Bottom of the lowest band, from local energies, in a body-centred tetragonal lattice with space group I4̄2m

A particle in the infinite continuum has H = −∇² + V, where

V = 0.4 C₁ − 0.6 C₂
C₁ = cos x cos z + cos y cos z
C₂ = sin x sin y sin 2z

The coordinates are the phases bᵢ·r of the conventional cell's reciprocal basis, so ∇² = ∂x² + ∂y² + 0.25∂z², with energies in units of ħ²b₁²/2m. Reciprocal vectors G = (h, j, l) have integer entries with h + j + l even, and |G|² = h² + j² + 0.25l². Bound the least energy E₀, which is measured from V's mean.

Bounds and percentage ranges are rounded outwards (lower limits down, upper ones up). Percentages come from the printed numbers.

Term by term V ≥ −(0.4×2 + 0.6×1) = −1.4, and subdividing the cell proves V ≥ v = −0.801. To improve on E₀ ≥ −0.801, write H = (∇ + ∇S)†·(∇ + ∇S) + ε, with S real and periodic. Here ε = V + ∇²S − |∇S|² is the local energy of exp(−S). The first term is nonnegative and annihilates exp(−S), so min ε ≤ E₀ ≤ max ε (Barta).

Build S from C₁ and C₂. Each symmetrized wave C below has −∇²C = tC, so its coefficient in ∇Cᵢ·∇Cⱼ is that in CᵢCⱼ times (tᵢ + tⱼ − t)/2.

wave | t | size at most
C₁ | 1.25 | 2
C₂ | 3 | 1
C₃ = cos 2z | 1 | 1
C₄ = cos x cos y | 2 | 1
C₅ = cos x cos y cos 2z | 3 | 1
C₆ = cos 2x + cos 2y | 4 | 2
C₇ = cos 4z | 4 | 1
C₈ = cos 2x cos 2z + cos 2y cos 2z | 5 | 2
C₉ = sin 2x sin y sin z + sin x sin 2y sin z | 5.25 | 2
C₁₀ = sin 2x sin y sin 3z + sin x sin 2y sin 3z | 7.25 | 2
C₁₁ = cos 2x cos 2y | 8 | 1
C₁₂ = cos 2x cos 4z + cos 2y cos 4z | 8 | 2
C₁₃ = cos 2x cos 2y cos 4z | 12 | 1

C₁² = 1/2 + (1/2) C₃ + C₄ + C₅ + (1/4) C₆ + (1/4) C₈, so |∇C₁|² = 5/8 + (3/8) C₃ + (1/4) C₄ − (1/4) C₅ − (3/16) C₆ − (5/16) C₈
C₁C₂ = (1/4) C₉ + (1/4) C₁₀, so ∇C₁·∇C₂ = −(1/8) C₉ − (3/8) C₁₀
C₂² = 1/8 − (1/8) C₆ − (1/8) C₇ + (1/8) C₁₁ + (1/8) C₁₂ − (1/8) C₁₃, so |∇C₂|² = 3/8 − (1/8) C₆ − (1/8) C₇ − (1/8) C₁₁ − (1/8) C₁₂ + (3/8) C₁₃

For S = s₁C₁ + s₂C₂, ε has mean −0.625 s₁² − 0.375 s₂², and its terms include C₁ times 0.4 − 1.25 s₁ and C₂ times −0.6 − 3 s₂.

The coefficients 0.32 and −0.2 would make ∇²S cancel V. Taking just that, S = 0.32 C₁ − 0.2 C₂ gives
ε = −0.079 − 0.0384 C₃ − 0.0256 C₄ + 0.0256 C₅ + 0.0242 C₆ + 0.005 C₇ + 0.032 C₈ − 0.016 C₉ − 0.048 C₁₀ + 0.005 C₁₁ + 0.005 C₁₂ − 0.015 C₁₃.
The waves add up to at most 0.36500 in size, so E₀ ≥ −0.4440.

Tuned for the true minimum, S = 0.26 C₁ − 0.17 C₂ gives
ε = −0.0530875 + 0.075 C₁ − 0.09 C₂ − 0.02535 C₃ − 0.0169 C₄ + 0.0169 C₅ + 0.0162875 C₆ + 0.0036125 C₇ + 0.021125 C₈ − 0.01105 C₉ − 0.03315 C₁₀ + 0.0036125 C₁₁ + 0.0036125 C₁₂ − 0.0108375 C₁₃.
Subdivision proves −0.1950 ≤ ε ≤ 0.151 everywhere.

Since min ε is concave in S, it can be maximized numerically, and then proved by subdivision. The listed waves join S in order of their terms' sizes in the last ε above. The shortfall is measured from the upper end of −0.07974 ≤ E₀ ≤ −0.07973, which Ritz's method and a Schur complement give in 635 fully symmetric functions (the ground state is positive, so it has that symmetry).

waves in S | rounded coefficients of C₁, C₂ | E₀ ≥ | relative shortfall | time
C₁ and C₂ | 0.26, −0.17 | −0.1948 | 144% | 0.1 s
+ C₈, C₁₀ | 0.30, −0.19 | −0.1326 | 66% | 0.3 s
+ C₃, C₆, C₉ | 0.31, −0.20 | −0.1111 | 39% | 0.7 s
+ C₄, C₅, C₇, C₁₁, C₁₂, C₁₃ | 0.31, −0.20 | −0.0958 | 20% | 2.7 s
+ 13 more from the previous row's ε | 0.32, −0.20 | −0.0853 | 7.0% | 0.9 s

Add one wave to C₁ and C₂ and optimize again, for six of the eleven others. C₃ with a rounded coefficient of −0.046 gives E₀ ≥ −0.1655 (removing 25% of the shortfall), C₆ with 0.0079 gives −0.1671 (24%) and C₈ with 0.0092 gives −0.1695 (22%). C₄, C₉ and C₁₀ each remove little or nothing.

Second-order perturbation theory gives −0.4²×(1/2)/1.25 − 0.6²×(1/8)/3 ≈ −0.07900, which is provably too high, by 0.91% to 0.93% of |E₀|.